Local energies for the five-state quantum Potts model on a triangle with a tail

The bonds ⟨ij⟩ are 1–2, 1–3, 2–3, 3–4. Each site has one of five colours. A bond with equal colours has energy J, and each change of one site's colour has amplitude −h. Enclose the lowest eigenvalue E₀ for
  J = −2 on 1–2, −3 on 3–4 and 3 elsewhere; h = 3 on site 4 and 1 elsewhere

Bounds are rounded outwards (lower ones down, upper ones up). Percentages come from the rounded numbers as printed.

No off-diagonal element is positive, so by Perron–Frobenius some ground state is nonnegative and has every symmetry. Up to the site permutation (1 2), and renaming the colours, the amplitudes (with their weights) are ψ₁ on AAAA (5), ψ₂ on AAAB (20), ψ₃ on AABA (20), ψ₄ on AABB (20), ψ₅ on AABC (60), ψ₆ on ABAA (40), ψ₇ on ABAB (40), ψ₈ on ABAC (120), ψ₉ on ABCA (120), ψ₁₀ on ABCC (60), ψ₁₁ on ABCD (120). The weight w counts the configurations that share an amplitude. H is symmetric for the squared norm Σ wψ², and ⟨H⟩ = Σ wψ(Hψ)/Σ wψ². On the amplitudes, H acts as
  (Hψ)₁ = ψ₁ − 12ψ₂ − 4ψ₃ − 8ψ₆
  (Hψ)₂ = −3ψ₁ − 5ψ₂ − ψ₄ − 3ψ₅ − 2ψ₇ − 6ψ₈
  (Hψ)₃ = −ψ₁ − 5ψ₃ − 3ψ₄ − 9ψ₅ − 2ψ₇ − 6ψ₉
  (Hψ)₄ = −ψ₂ − 3ψ₃ − 5ψ₄ − 12ψ₅ − 2ψ₆ − 6ψ₁₀
  (Hψ)₅ = −ψ₂ − 3ψ₃ − 4ψ₄ − 10ψ₅ − 2ψ₈ − 2ψ₉ − 4ψ₁₁
  (Hψ)₆ = −ψ₁ − ψ₄ − 3ψ₆ − 4ψ₇ − 9ψ₈ − 3ψ₉ − 3ψ₁₀
  (Hψ)₇ = −ψ₂ − ψ₃ − 4ψ₆ + 3ψ₇ − 12ψ₈ − 6ψ₉
  (Hψ)₈ = −ψ₂ − ψ₅ − 3ψ₆ − 4ψ₇ − 6ψ₈ − ψ₉ − ψ₁₀ − 4ψ₁₁
  (Hψ)₉ = −ψ₃ − ψ₅ − ψ₆ − 2ψ₇ − ψ₈ − 7ψ₉ − 3ψ₁₀ − 8ψ₁₁
  (Hψ)₁₀ = −2ψ₄ − 2ψ₆ − 2ψ₈ − 6ψ₉ − 7ψ₁₀ − 8ψ₁₁
  (Hψ)₁₁ = −2ψ₅ − 4ψ₈ − 8ψ₉ − 4ψ₁₀ − 6ψ₁₁
The row sums are −23, −20, −26, −29, −26, −24, −21, −21, −24, −27, −24, so E₀ ≥ −29 (Gershgorin).

For any positive ψ, the lowest level is a weighted average of the entry-by-entry ratios Hψ/ψ, as the overlap of ψ with that nonnegative ground state shows. So the least ratio is a lower bound (Barta), while ⟨H⟩ is an upper bound. ψ = (4, 3, 5, 6, 5, 4, 3, 3, 4, 5, 4) gives Hψ = (−84, −72, −122, −146, −122, −88, −75, −75, −98, −117, −98), with ratios of about −21, −24, −24.4, −24.33, −24.4, −22, −25, −25, −24.5, −23.4, −24.5. The least gives E₀ ≥ −25, and ⟨H⟩ = (−1680 − 4320 − 12200 − 17520 − 36600 − 14080 − 9000 − 27000 − 47040 − 35100 − 47040)/(80 + 180 + 500 + 720 + 1500 + 640 + 360 + 1080 + 1920 + 1500 + 1920) ≤ −24.1903.

ψ = (11, 10, 16, 19, 16, 12, 10, 10, 13, 16, 13) gives Hψ = (−269, −230, −390, −465, −392, −283, −242, −243, −317, −376, −318), with ratios of about −24.45, −23, −24.375, −24.47, −24.5, −23.58, −24.2, −24.3, −24.38, −23.5, −24.46. The least gives E₀ ≥ −49/2 = −24.5, and ⟨H⟩ = (−14795 − 46000 − 124800 − 176700 − 376320 − 135840 − 96800 − 291600 − 494520 − 360960 − 496080)/(605 + 2000 + 5120 + 7220 + 15360 + 5760 + 4000 + 12000 + 20280 + 15360 + 20280) ≤ −24.2109.

Hence −24.5 ≤ E₀ ≤ −24.2109, a gap of 1.5% of the trial energy's depth below the best unsymmetrized configuration (at −5). Numerically (uncertified) E₀ ≈ −24.2198, so the lower bound has 97% of the slack.